# A lower bound from separate bonds, with squares for the couplings between them: 6 electrons in 5 orbitals of methanesulfenic acid with its C–S–O angle at 115°

Methanesulfenic acid (CH₄OS, SMILES CSO), with its C–S–O angle set to 115°. Bond lengths in Å: S–O 1.66; O–H7 0.96. We keep 6 electrons in 5 atom-centred combinations of RHF/6-31G* orbitals, and freeze the other 28. They are 1 = sp(O→H7), 2 = s(H7), 3 = sp(S→O), 4 = sp(O→S), 5 = p(S). Only the Coulomb integrals (pp|qq) and the larger exchange integrals (pq|pq) are kept, and the mean field of the others is included in h. Off-diagonal elements of h that are smaller than 20 millihartree are dropped.

H = Σ h_pq E_pq + ½ Σ (pq|rs) (E_pq E_rs − δ_qr E_ps), where E_pq = a†_p↑ a_q↑ + a†_p↓ a_q↓. It is defined by these rounded integrals, in units of 5 millihartree, with h_pq = h_qp and (pq|rs) = (qp|rs) = (rs|pq). Any others are zero.
h11 = −675, h22 = −424, h33 = −474, h44 = −675, h55 = −416, h12 = −91, h13 = −13, h14 = −36, h15 = −11, h23 = −20, h24 = −11, h34 = −71
(11|11) = 213, (11|22) = 110, (11|33) = 70, (11|44) = 159, (11|55) = 54, (22|22) = 158, (22|33) = 52, (22|44) = 83, (22|55) = 45, (33|33) = 112, (33|44) = 89, (33|55) = 90, (44|44) = 191, (44|55) = 64, (55|55) = 95
(14|14) = 14, (35|35) = 7

Proved bounds are rounded outwards, the gaps between them come from the printed numbers, and a number after “at most” is rounded up. Means, estimates and other approximate numbers below are rounded one at a time, so a list of them can miss its exact total in the last digit, and one that shows as zero may just be small. The bounds and gains that are used to compare choices come from unrounded coefficients, so a proof with rounded ones can differ from them. Choices that are combined are tuned again together, so their gains do not simply add.

The aim is to bound the lowest energy E of 6 electrons from below, while solving nothing larger than two orbitals. Write E12 for E_pq with p = 1 and q = 2, n1 = E11, T12 = E12 + E21, d1 = n1 (n1 − 1)/2 for double occupation, and |X|² = X†X.

An exchange integral K = (pq|pq) contributes −½ K n_p n_q − 2K S_p·S_q + K P_pq to H, where S_p is the spin in orbital p and P_pq = (E_pq² + E_qp²)/2 moves a pair. Between fragments, count its first term as part of the Coulomb repulsion.

## Choosing the fragments

Keep together pairs of orbitals that form bonds in the Hartree–Fock state, and give each fragment the number of electrons that it has there, rounded:
A: orbitals 1 and 2, joined by h12 = −91, with two electrons
B: orbitals 3 and 4, joined by h34 = −71, with two electrons
C: orbital 5, with two electrons
Solving each bond in the mean field of the rest gives occupations near m = (1.4, 0.6, 0.7, 1.3, 2). The potential that these put on each orbital from the other fragments is (354.6, 234.3, 302.2, 390.6, 246.35). Measure each fragment's excess of electrons Q, and each bond's dipole D, from them:
QA = n1 + n2 − 2, QB = n3 + n4 − 2, QC = n5 − 2
DA = (n1 − n2)/2 − 0.4, DB = (n3 − n4)/2 + 0.3

Then, with the mean field's double counting as the constant,
H = −924.52 + HA + HB + HC + W − 13 T13 − 36 T14 − 11 T15 − 20 T23 − 11 T24 − 28 S1·S4 + 14 P14 − 14 S3·S5 + 7 P35
HA = −320.4 n1 − 189.7 n2 + 213 d1 + 158 d2 + 110 n1 n2 − 91 T12
HB = −171.8 n3 − 284.4 n4 + 112 d3 + 191 d4 + 89 n3 n4 − 71 T34
HC = −169.65 n5 + 95 d5
W = 89.25 QA QB + 49.5 QA QC − 56.5 QA DB + 75.25 QB QC + 43.5 QB DA + 9 QC DA + 22.5 QC DB − 51 DA DB

## A trial state

Each bond's lowest singlet comes from a 3 × 3 matrix. With the electrons created in the order of their orbitals, up before down, the fragments' states are close to
φA = 50|20⟩ + 39|↑↓⟩ − 39|↓↑⟩ + 20|02⟩, with ⟨HA⟩ ≈ −566.96 and ⟨DA²⟩ ≈ 0.37
φB = 21|20⟩ + 40|↑↓⟩ − 40|↓↑⟩ + 50|02⟩, with ⟨HB⟩ ≈ −493.12 and ⟨DB²⟩ ≈ 0.37
φC = |2⟩, with ⟨HC⟩ ≈ −244.30
From the unrounded means, their product Φ has an energy of about −2228.98. Mixing in a little of what the couplings do to it, in amounts that are tuned numerically with the whole of H, gives
ψ = (1 + 0.12 DA DB + 0.04 E13 + 0.06 E14 + 0.04 E15 + 0.01 E23 + 0.02 E24 − 0.02 E25 + 0.02 E31 + 0.02 E32 + 0.06 E41 + 0.04 E42) Φ
and summing exactly over its determinants shows that E ≤ −2230.73.

## A first bound

Each T lies between −2 and 2, so the hops between fragments contribute at least −182. Each P_pq − 2 S_p·S_q is at least −1, as its two parts act on different occupations, so the exchange contributes at least −21. W has only cross terms, and since 2xy ≥ −x² − y², it becomes a sum of squares once enough of each Q² and D² is added. What is added is subtracted from that fragment's Hamiltonian. The amounts are tuned numerically. A Q² costs nothing so long as the fragment still prefers its own number of electrons, but a D² costs its mean value, so the tuning keeps those small.

Completing squares exactly, with the last Q eliminated, confirms that
W + 116.7 QA² + 88.6 QB² + 21.6 QC² + 32.5 DA² + 42.3 DB² ≥ 0.
Subtract from each fragment's Hamiltonian all the terms that were added for it to complete squares, and also μQ, with μ = −52, which changes nothing as the Q add up to zero. Its lowest levels with each number of electrons, rounded down, are then these.

| fragment | 0 | 1 | 2 | 3 | 4 |
| --- | --- | --- | --- | --- | --- |
| A | −576.00 | −542.06 | −579.68 | −532.01 | −577.20 |
| B | −462.21 | −466.41 | −510.09 | −476.91 | −507.61 |
| C | −190.40 | −243.25 | −244.30 | none | none |

Adding the lowest of each gives E ≥ −924.52 − 182 − 21 − 579.68 − 510.09 − 244.3 = −2461.59.

The lower bound is at most 230.86 below the upper bound. Evaluating each nonnegative part in ψ shows where that slack lies.

| part | slack |
| --- | --- |
| the bound on the hops | 180.30 |
| the bound on the exchange | 21.01 |
| the quadratic form | 26.23 |
| fragment A, above its lowest level | 1.47 |
| fragment B, above its lowest level | 1.85 |
| fragment C, above its lowest level | 0.00 |

## What to improve

The couplings lower the energy from Φ to ψ by only about 1.75, as they act at second order, while this bound pays for them at first order. The cure is to use squares whose large part gives zero on Φ.

For the hops, it may help to use each bond's bonding and antibonding orbitals, which are nearly full and nearly empty unless the bond is stretched. Name them after the bond, with a star for antibonding. Before normalizing, simple ones are
A = (4, 3) and A* = (3, −4) on orbitals 1 and 2, with ⟨nA*⟩ ≈ 0.02 in φA
B = (3, 4) and B* = (4, −3) on orbitals 3 and 4, with ⟨nB*⟩ ≈ 0.02 in φB
Between the normalized orbitals, the hops are
−41.76 T(A, B) + 3.32 T(A, B*) − 5.32 T(A*, B) + 14.24 T(A*, B*) − 8.8 T(A, 5) − 6.6 T(A*, 5)

With the best coefficients, better squares would gain this much (computed, not proved).

| better squares for | gain |
| --- | --- |
| the hops as they stand | 38.26 |
| the hops in terms of bonding and antibonding orbitals | 170.87 |
| the exchange | 17.62 |
| the dipoles | 26.62 |

Combined with the exchange and the dipoles, the two ways of treating the hops would gain about 69.62 and 211.67 in all, when tuned together. Treat the hops in terms of bonding and antibonding orbitals, the exchange and the dipoles.

Besides rounding, two things can make a proof fall short: its tuning leaves safety margins, and it doesn't split a coupling between two fragments if either unrounded part would be under a fifth of it.

## Squares for the hops that Pauli's principle blocks

A hop τ T between two nearly full orbitals p and q can hardly act. Summing over spin, |α a_p† − τ a_q†|²/α = τ T_pq + α (2 − n_p) + (τ²/α)(2 − n_q), in which both new terms nearly vanish on Φ. Between two nearly empty orbitals, use |α a_p + τ a_q|²/α in the same way. With α tuned, and rounding up,
−41.76 T(A, B) + 43.6(2 − nA) + 40(2 − nB) ≥ 0
14.24 T(A*, B*) + 16.9 nA* + 12 nB* ≥ 0
−8.8 T(A, 5) + 9.84(2 − nA) + 7.87(2 − n5) ≥ 0

## Squares for the charge transfer

Let [Q > 0] and [Q < 0] project on too many and too few electrons in the fragment of orbital p. Removing an electron from p either starts from Q > 0 or ends at Q < 0, so, summing over spin,
|α a_p [Q > 0] + τ a_q|²/α + |α′ a_p† [Q < 0] − τ a_q†|²/α′ = τ T_pq + α n_p [Q > 0] + (τ²/α) n_q + α′ (2 − n_p) [Q < 0] + (τ²/α′)(2 − n_q).
The terms with α and α′ act only on ionized fragments, whose levels have room to come down. A hop's coefficient can be split into a part τ for each of its ends, to use the room in both fragments. With tuned values, and rounding up,
3.32 T(A, B*) + 3.8 nA [QA > 0] + 2.91 nB* + 18(2 − nA) [QA < 0] + 0.62(2 − nB*) ≥ 0
−5.32 T(A*, B) + 4.25 nB [QB > 0] + 6.66 nA* + 34(2 − nB) [QB < 0] + 0.84(2 − nA*) ≥ 0
−5 T(A*, 5) + 21 nA* [QA > 0] + 1.2 n5 + 7.03(2 − nA*) [QA < 0] + 3.56(2 − n5) ≥ 0
−1.6 T(A*, 5) + 5.3(2 − n5) [QC < 0] + 0.49(2 − nA*) ≥ 0

## Squares for the exchange

The spin S_p of one orbital in a bond turns the bond's singlet into its triplet. So does the anti-Hermitian spin current S_pq − S_qp, where S_pq = ½ a_p† σ a_q with σ the Pauli matrices. A combination Y of the two annihilates the singlet if, apart from its sign, the current's coefficient is the covalent amplitude divided by the sum of the ionic ones. Rounding that gives
Y1 = S1 − 0.56(S12 − S21)
Y3 = S3 − 0.56(S34 − S43)

The spin of a filled or empty orbital gives zero on Φ as it is, so there Y_p = S_p. For a spin S_r in another fragment, summing over components, |α Y_p + ½ τ S_r|²/α = τ S_p·S_r + α |Y_p|² + (τ²/4α) S_r², and α can grow until an excited level of p's fragment comes down to its ground state. With tuned values, and rounding up,
−28 S1·S4 + 33.1|Y1|² + 5.93 S4² ≥ 0
−14 S3·S5 + 11.6|Y3|² + 4.23 S5² ≥ 0

Removing a pair from orbital p, with b_p = a_p↓ a_p↑, either starts from Q > 0 in its fragment or ends at Q < −1. With brackets for the projectors on these, and e_p = 1 − n_p + d_p for an empty orbital, the squares |α b_p [Q > 0] + τ b_q|²/α + |α′ b_p† [Q < −1] + τ b_q†|²/α′ give, after rounding up,
10 P14 + 30.1 d1 [QA > 0] + 3.33 d4 + 97 e1 [QA < −1] + 1.04 e4 ≥ 0
4 P14 + 9.6 d4 [QB > 0] + 1.67 d1 + 40 e4 [QB < −1] + 0.4 e1 ≥ 0
7 P35 + 47 e5 [QC < −1] + 1.05 e3 ≥ 0

## Squares for the dispersion

Give half of each product of two dipoles to each of its bonds. The terms of W with a dipole are then Σ D V, where the fields are
VA = 43.5 QB + 9 QC − 25.5 DB
VB = −56.5 QA + 22.5 QC − 25.5 DA
D doesn't vanish on a bond's state φ, but the anti-Hermitian current E_pq − E_qp excites φ in nearly the same way. So R = D + y (E_pq − E_qp) nearly annihilates it, when y minimizes the length of Rφ:
RA = DA − 0.39(E12 − E21), with ⟨|RA|²⟩ ≈ 0.006 in φA
RB = DB − 0.39(E34 − E43), with ⟨|RB|²⟩ ≈ 0.005 in φB
The current drops out of the cross term of the square w |R + V/2w|² = w |R|² + D V + V²/4w, because it commutes with V. That replaces D V by −V²/4w, a polarization energy, and subtracts w |R|² from the bond's Hamiltonian. So w can grow until that brings one of the bond's other levels down to φ. Tuning all the coefficients together gives w = 62.4 for A and w = 64.1 for B. What is left of W is its terms with two Q, which we call W′.

## The improved bound

Completing squares exactly, with the last Q eliminated, confirms that
W′ − VA²/249.6 − VB²/256.4 + 61.1 QA² + 61.1 QB² + 26 QC² + 7.5 DA² + 5.7 DB² ≥ 0.
Subtract from each fragment's Hamiltonian all the terms that were added for it to complete squares, and also μQ, with μ = −29, which changes nothing as the Q add up to zero. Its lowest levels with each number of electrons, rounded down, are then these.

| fragment | 0 | 1 | 2 | 3 | 4 |
| --- | --- | --- | --- | --- | --- |
| A | −570.59 | −574.29 | −575.85 | −574.11 | −535.28 |
| B | −500.02 | −502.33 | −503.32 | −502.50 | −497.34 |
| C | −242.46 | −245.76 | −246.70 | none | none |

Adding the lowest of each gives E ≥ −924.52 − 575.85 − 503.32 − 246.7 = −2250.39.

The lower bound is at most 19.66 below the upper bound. Evaluating each nonnegative part in ψ shows where that slack lies.

| part | slack |
| --- | --- |
| the squares for T(A, B) | 1.86 |
| the squares for T(A, B*) | 1.08 |
| the squares for T(A*, B) | 1.39 |
| the squares for T(A*, B*) | 0.60 |
| the squares for T(A, 5) | 0.28 |
| the squares for T(A*, 5) | 2.47 |
| the squares for S1·S4 | 2.34 |
| the squares for P14 | 2.28 |
| the squares for S3·S5 | 0.02 |
| the squares for P35 | 0.43 |
| the square with RA | 0.70 |
| the square with RB | 0.69 |
| the quadratic form | 3.02 |
| fragment A, above its lowest level | 1.05 |
| fragment B, above its lowest level | 1.43 |
| fragment C, above its lowest level | 0.00 |
| rounding of the total and of the rows above | 0.02 |

## Result

So −2250.39 ≤ E ≤ −2230.73 is proved for this Hamiltonian. The window is 19.66 wide (about 98 millihartree). Diagonalizing in floating point gives E ≈ −2231.16, which isn't part of the proof.

# The same method for 6 electrons in 5 orbitals of methanesulfenic acid with its C–S–O angle at 155°

Methanesulfenic acid (CH₄OS, SMILES CSO), with its C–S–O angle set to 155°. Bond lengths in Å: S–O 1.66; O–H7 0.96. We keep 6 electrons in 5 atom-centred combinations of RHF/6-31G* orbitals, and freeze the other 28. They are 1 = sp(O→H7), 2 = s(H7), 3 = sp(S→O), 4 = sp(O→S), 5 = p(S). Only the Coulomb integrals (pp|qq) and the larger exchange integrals (pq|pq) are kept, and the mean field of the others is included in h. Off-diagonal elements of h that are smaller than 20 millihartree are dropped.

H = Σ h_pq E_pq + ½ Σ (pq|rs) (E_pq E_rs − δ_qr E_ps), where E_pq = a†_p↑ a_q↑ + a†_p↓ a_q↓. It is defined by these rounded integrals, in units of 5 millihartree, with h_pq = h_qp and (pq|rs) = (qp|rs) = (rs|pq). Any others are zero.
h11 = −678, h22 = −425, h33 = −474, h44 = −658, h55 = −414, h12 = −91, h13 = −13, h14 = −34, h15 = −11, h23 = −19, h24 = −4, h34 = −69
(11|11) = 213, (11|22) = 111, (11|33) = 71, (11|44) = 160, (11|55) = 54, (22|22) = 157, (22|33) = 52, (22|44) = 83, (22|55) = 45, (33|33) = 115, (33|44) = 88, (33|55) = 90, (44|44) = 188, (44|55) = 63, (55|55) = 95
(14|14) = 15, (35|35) = 7

The aim is to bound the lowest energy E of 6 electrons from below, while solving nothing larger than two orbitals.

## Choosing the fragments

Keep together pairs of orbitals that form bonds in the Hartree–Fock state, and give each fragment the number of electrons that it has there, rounded:
A: orbitals 1 and 2, joined by h12 = −91, with two electrons
B: orbitals 3 and 4, joined by h34 = −69, with two electrons
C: orbital 5, with two electrons
Solving each bond in the mean field of the rest gives occupations near m = (1.4, 0.6, 0.7, 1.3, 2). The potential that these put on each orbital from the other fragments is (355.95, 234.3, 303.6, 389.3, 245.05). Measure each fragment's excess of electrons Q, and each bond's dipole D, from them:
QA = n1 + n2 − 2, QB = n3 + n4 − 2, QC = n5 − 2
DA = (n1 − n2)/2 − 0.4, DB = (n3 − n4)/2 + 0.3

Then, with the mean field's double counting as the constant,
H = −923.81 + HA + HB + HC + W − 13 T13 − 34 T14 − 11 T15 − 19 T23 − 4 T24 − 30 S1·S4 + 15 P14 − 14 S3·S5 + 7 P35
HA = −322.05 n1 − 190.7 n2 + 213 d1 + 157 d2 + 111 n1 n2 − 91 T12
HB = −170.4 n3 − 268.7 n4 + 115 d3 + 188 d4 + 88 n3 n4 − 69 T34
HC = −168.95 n5 + 95 d5
W = 89.625 QA QB + 49.5 QA QC − 56.25 QA DB + 74.75 QB QC + 44.25 QB DA + 9 QC DA + 23.5 QC DB − 50.5 DA DB

## A trial state

Each bond's lowest singlet comes from a 3 × 3 matrix. With the electrons created in the order of their orbitals, up before down, the fragments' states are close to
φA = 50|20⟩ + 38|↑↓⟩ − 38|↓↑⟩ + 20|02⟩, with ⟨HA⟩ ≈ −569.45 and ⟨DA²⟩ ≈ 0.37
φB = 24|20⟩ + 43|↑↓⟩ − 43|↓↑⟩ + 50|02⟩, with ⟨HB⟩ ≈ −469.47 and ⟨DB²⟩ ≈ 0.37
φC = |2⟩, with ⟨HC⟩ ≈ −242.90
From the unrounded means, their product Φ has an energy of about −2205.60. Mixing in a little of what the couplings do to it, in amounts that are tuned numerically with the whole of H, gives
ψ = (1 + 0.12 DA DB + 0.04 E13 + 0.07 E14 + 0.04 E15 − 0.03 E25 + 0.02 E31 + 0.02 E32 + 0.04 E41 + 0.03 E42) Φ
and summing exactly over its determinants shows that E ≤ −2207.72.

## A first bound

Each T lies between −2 and 2, so the hops between fragments contribute at least −162. Each P_pq − 2 S_p·S_q is at least −1, as its two parts act on different occupations, so the exchange contributes at least −22.

Completing squares exactly, with the last Q eliminated, confirms that
W + 117 QA² + 90.6 QB² + 20.3 QC² + 32.3 DA² + 42.3 DB² ≥ 0.
Subtract from each fragment's Hamiltonian all the terms that were added for it to complete squares, and also μQ, with μ = −52, which changes nothing as the Q add up to zero. Its lowest levels with each number of electrons, rounded down, are then these.

| fragment | 0 | 1 | 2 | 3 | 4 |
| --- | --- | --- | --- | --- | --- |
| A | −577.17 | −543.81 | −582.06 | −534.68 | −580.67 |
| B | −470.21 | −454.58 | −486.79 | −453.14 | −485.41 |
| C | −185.20 | −241.25 | −242.90 | none | none |

Adding the lowest of each gives E ≥ −923.81 − 162 − 22 − 582.06 − 486.79 − 242.9 = −2419.56.

The lower bound is at most 211.84 below the upper bound.

| part | slack |
| --- | --- |
| the bound on the hops | 159.34 |
| the bound on the exchange | 22.02 |
| the quadratic form | 27.00 |
| fragment A, above its lowest level | 1.48 |
| fragment B, above its lowest level | 2.00 |
| fragment C, above its lowest level | 0.01 |
| rounding of the total and of the rows above | −0.01 |

## What to improve

The couplings lower the energy from Φ to ψ by only about 2.12, as they act at second order, while this bound pays for them at first order.

For the hops, it may help to use each bond's bonding and antibonding orbitals, which are nearly full and nearly empty unless the bond is stretched. Before normalizing, simple ones are
A = (4, 3) and A* = (3, −4) on orbitals 1 and 2, with ⟨nA*⟩ ≈ 0.02 in φA
B = (3, 4) and B* = (4, −3) on orbitals 3 and 4, with ⟨nB*⟩ ≈ 0.02 in φB
Between the normalized orbitals, the hops are
−36.76 T(A, B) + 0.32 T(A, B*) − 9.32 T(A*, B) + 16.24 T(A*, B*) − 8.8 T(A, 5) − 6.6 T(A*, 5)

With the best coefficients, better squares would gain this much (computed, not proved).

| better squares for | gain |
| --- | --- |
| the hops as they stand | 44.91 |
| the hops in terms of bonding and antibonding orbitals | 149.34 |
| the exchange | 18.50 |
| the dipoles | 27.08 |

Combined with the exchange and the dipoles, the two ways of treating the hops would gain about 79.98 and 190.93 in all, when tuned together. Treat the hops in terms of bonding and antibonding orbitals, the exchange and the dipoles.

## Squares for the hops that Pauli's principle blocks

With α tuned, and rounding up,
−36.76 T(A, B) + 43.4(2 − nA) + 31.14(2 − nB) ≥ 0
16.24 T(A*, B*) + 18.1 nA* + 14.58 nB* ≥ 0
−8.8 T(A, 5) + 10.7(2 − nA) + 7.24(2 − n5) ≥ 0

## Squares for the charge transfer

With tuned values, and rounding up,
0.32 T(A, B*) + 0.33 nA [QA > 0] + 0.32 nB* + 2.1(2 − nA) [QA < 0] + 0.05(2 − nB*) ≥ 0
−3.4 T(A*, B) + 12 nA* [QA > 0] + 0.97 nB + 5.7(2 − nA*) [QA < 0] + 2.03(2 − nB) ≥ 0
−5.92 T(A*, B) + 5.46 nB [QB > 0] + 6.43 nA* + 31(2 − nB) [QB < 0] + 1.14(2 − nA*) ≥ 0
−5.2 T(A*, 5) + 19 nA* [QA > 0] + 1.43 n5 + 9.1(2 − nA*) [QA < 0] + 2.98(2 − n5) ≥ 0
−1.4 T(A*, 5) + 4.3(2 − n5) [QC < 0] + 0.46(2 − nA*) ≥ 0

## Squares for the exchange

The spin S_p of one orbital in a bond turns the bond's singlet into its triplet. So does the anti-Hermitian spin current S_pq − S_qp, where S_pq = ½ a_p† σ a_q with σ the Pauli matrices. A combination Y of the two annihilates the singlet if, apart from its sign, the current's coefficient is the covalent amplitude divided by the sum of the ionic ones. Rounding that gives
Y1 = S1 − 0.54(S12 − S21)
Y3 = S3 − 0.58(S34 − S43)

With tuned values, and rounding up,
−30 S1·S4 + 37.6|Y1|² + 5.99 S4² ≥ 0
−14 S3·S5 + 11.6|Y3|² + 4.23 S5² ≥ 0

Removing a pair from orbital p, with b_p = a_p↓ a_p↑, either starts from Q > 0 in its fragment or ends at Q < −1. With brackets for the projectors on these, and e_p = 1 − n_p + d_p for an empty orbital, the squares |α b_p [Q > 0] + τ b_q|²/α + |α′ b_p† [Q < −1] + τ b_q†|²/α′ give
15 P14 + 33.4 d1 [QA > 0] + 6.74 d4 + 117 e1 [QA < −1] + 1.93 e4 ≥ 0
7 P35 + 50 e5 [QC < −1] + 0.98 e3 ≥ 0

## Squares for the dispersion

The terms of W with a dipole are then Σ D V, where the fields are
VA = 44.25 QB + 9 QC − 25.25 DB
VB = −56.25 QA + 23.5 QC − 25.25 DA
D doesn't vanish on a bond's state φ, but the anti-Hermitian current E_pq − E_qp excites φ in nearly the same way. So R = D + y (E_pq − E_qp) nearly annihilates it, when y minimizes the length of Rφ:
RA = DA − 0.4(E12 − E21), with ⟨|RA|²⟩ ≈ 0.005 in φA
RB = DB − 0.39(E34 − E43), with ⟨|RB|²⟩ ≈ 0.003 in φB
Tuning all the coefficients together gives w = 54.8 for A and w = 70.4 for B.

## The improved bound

Completing squares exactly, with the last Q eliminated, confirms that
W′ − VA²/219.2 − VB²/281.6 + 59.2 QA² + 63.5 QB² + 24.6 QC² + 7 DA² + 6.5 DB² ≥ 0.
Subtract from each fragment's Hamiltonian all the terms that were added for it to complete squares, and also μQ, with μ = −32, which changes nothing as the Q add up to zero. Its lowest levels with each number of electrons, rounded down, are then these.

| fragment | 0 | 1 | 2 | 3 | 4 |
| --- | --- | --- | --- | --- | --- |
| A | −572.89 | −576.64 | −578.28 | −576.31 | −539.31 |
| B | −456.28 | −479.76 | −481.47 | −480.74 | −469.53 |
| C | −241.44 | −244.68 | −245.76 | none | none |

Adding the lowest of each gives E ≥ −923.81 − 578.28 − 481.47 − 245.76 = −2229.32.

The lower bound is at most 21.60 below the upper bound.

| part | slack |
| --- | --- |
| the squares for T(A, B) | 1.73 |
| the squares for T(A, B*) | 0.10 |
| the squares for T(A*, B) | 2.97 |
| the squares for T(A*, B*) | 0.75 |
| the squares for T(A, 5) | 0.30 |
| the squares for T(A*, 5) | 2.73 |
| the squares for S1·S4 | 2.49 |
| the squares for P14 | 2.88 |
| the squares for S3·S5 | 0.02 |
| the squares for P35 | 0.37 |
| the square with RA | 0.77 |
| the square with RB | 0.57 |
| the quadratic form | 3.21 |
| fragment A, above its lowest level | 1.66 |
| fragment B, above its lowest level | 1.04 |
| fragment C, above its lowest level | 0.00 |
| rounding of the total and of the rows above | 0.01 |

## Result

So −2229.32 ≤ E ≤ −2207.72 is proved for this Hamiltonian. The window is 21.60 wide (about 108 millihartree). Diagonalizing in floating point gives E ≈ −2208.12, which isn't part of the proof.